A strict-correlation bound on the ground state of three electrons hopping on 8 sites of a simple cubic lattice

A finite lattice model has three spin-polarized electrons, at most one per site. The sites are A (0,0,0), B (0,1,0), C (0,2,0), D (1,2,0), E (0,1,1), F (1,1,1), G (0,2,1), H (1,2,1). The Coulomb pair energy 60/r is rounded to w = 60, 42, 35, 30, 27, 24 at squared distances r² = 1, 2, 3, 4, 5, 6. An attraction −w to each of D and E (−90 on the site itself) gives the rounded site energies v = A −69, B −102, C −102, D −125, E −125, F −102, G −102, H −102. With n_i counting the particles on site i, the Hamiltonian is Ĥ = T + Σ v_i n_i + W, where W is the total repulsion and T hops with amplitude −t = −20 along the bonds AB, BC, BE, CD, CG, DH, EF, EG, FH, GH. E₀ is its lowest eigenvalue.

Bounds are rounded outwards (lower ones down, upper ones up). Gaps come from the printed numbers.

The pair energies are
   B  C  D  E  F  G  H
A 60 30 27 42 35 27 24
B    60 42 60 42 42 35
C       60 42 35 60 42
D          35 42 42 60
E             60 60 42
F                42 60
G                   60

Upper bounds. Without hopping, a best configuration (list of occupied sites) is ADE, with repulsion 27 + 42 + 35 = 104 and site energy −319, so E₀ ≤ −215. A trial vector from diagonalizing 56 states gives E₀ ≤ −291.90, with ⟨n⟩ = A 0.18, B 0.46, C 0.31, D 0.67, E 0.57, F 0.33, G 0.15, H 0.34 (rounding makes them total 3.01). Gaps are relative to the 76.90 that hopping gains.

Lower bounds. For any potential u, Ĥ = (T + Σ (v_i + u_i) n_i) + (W − Σ u_i n_i). The first part describes free fermions, and is at least the sum of its lowest filled levels, which are rounded down here. The second is classical, and is at least its minimum over the 56 configurations.
1. Take u = 0. The filled levels sum to −163.00 − 139.44 − 124.03 = −426.47. The classical minimum is 96, at ACH (tied with ADG). So E₀ ≥ −330.47 (gap 50%).
2. Take u = −v, which leaves bare hopping. The filled levels sum to −53.74 − 26.08 − 20.00 = −99.82. The classical minimum is 104 − 319 = −215, at ADE (tied with BDE, CDE, DEF, DEG and DEH). So E₀ ≥ −314.82 (gap 30%).
3. Take the mean field of the trial occupations, Σ_{j≠i} w_ij ⟨n_j⟩, rounded and shifted: u = (0, 21, 29, 0, 12, 23, 36, 23). The filled levels sum to −146.26 − 131.34 − 102.28 = −379.88. The classical minimum is 96 − 52 = 44, at ACH. So E₀ ≥ −335.88 (gap 57%).
4. Maximize over u, which is Kohn–Sham theory with the strictly correlated functional, and round: u = (0, 30, 25, 30, 38, 30, 30, 27). The filled levels sum to −132.50 − 107.53 − 97.67 = −337.70. The classical minimum is 104 − 68 = 36, at ADE (tied with ADG, BDF, BDG, BFG, CEH and DFG). So E₀ ≥ −301.70 (gap 13%).

Before u is rounded, mixtures of the free ground states and of the classical minima share one density, A 0.15, B 0.43, C 0.39, D 0.61, E 0.53, F 0.32, G 0.18, H 0.39 (uncertified). The determinant of the filled levels is itself a trial state, with energy at most −289.8. The gap of 9.80 has two sources: the trial vector lies 1.63 above step 4's sum of levels and 8.17 above its classical minimum. Eight of the vector's likeliest configurations are
configuration | repulsion W | Σu | W − Σu above its minimum | probability
BDE | 42 + 60 + 35 = 137 | 98 | 3 | 0.124
BDF | 42 + 42 + 42 = 126 | 90 | 0 | 0.101
CEH | 42 + 42 + 42 = 126 | 90 | 0 | 0.079
ADE | 27 + 42 + 35 = 104 | 68 | 0 | 0.062
CDE | 60 + 42 + 35 = 137 | 93 | 8 | 0.052
DEH | 35 + 60 + 42 = 137 | 95 | 6 | 0.052
DEF | 35 + 42 + 60 = 137 | 98 | 3 | 0.052
BDG | 42 + 42 + 42 = 126 | 90 | 0 | 0.048

Changing the hopping, with u optimized anew and each gap relative to that hopping's gain:
t | E₀ ≥, with u = 0 | E₀ ≥, best u | E₀ ≤ | gap
1 | −257.9 | −217.010 | −216.887 | 6.5%
3 | −262.1 | −222.54 | −221.32 | 19%
10 | −285.3 | −253.47 | −246.69 | 21%
20 | −330.5 | −301.70 | −291.90 | 13%
30 | −378.3 | −350.60 | −339.77 | 8.7%
100 | −723.6 | −697.69 | −685.76 | 2.5%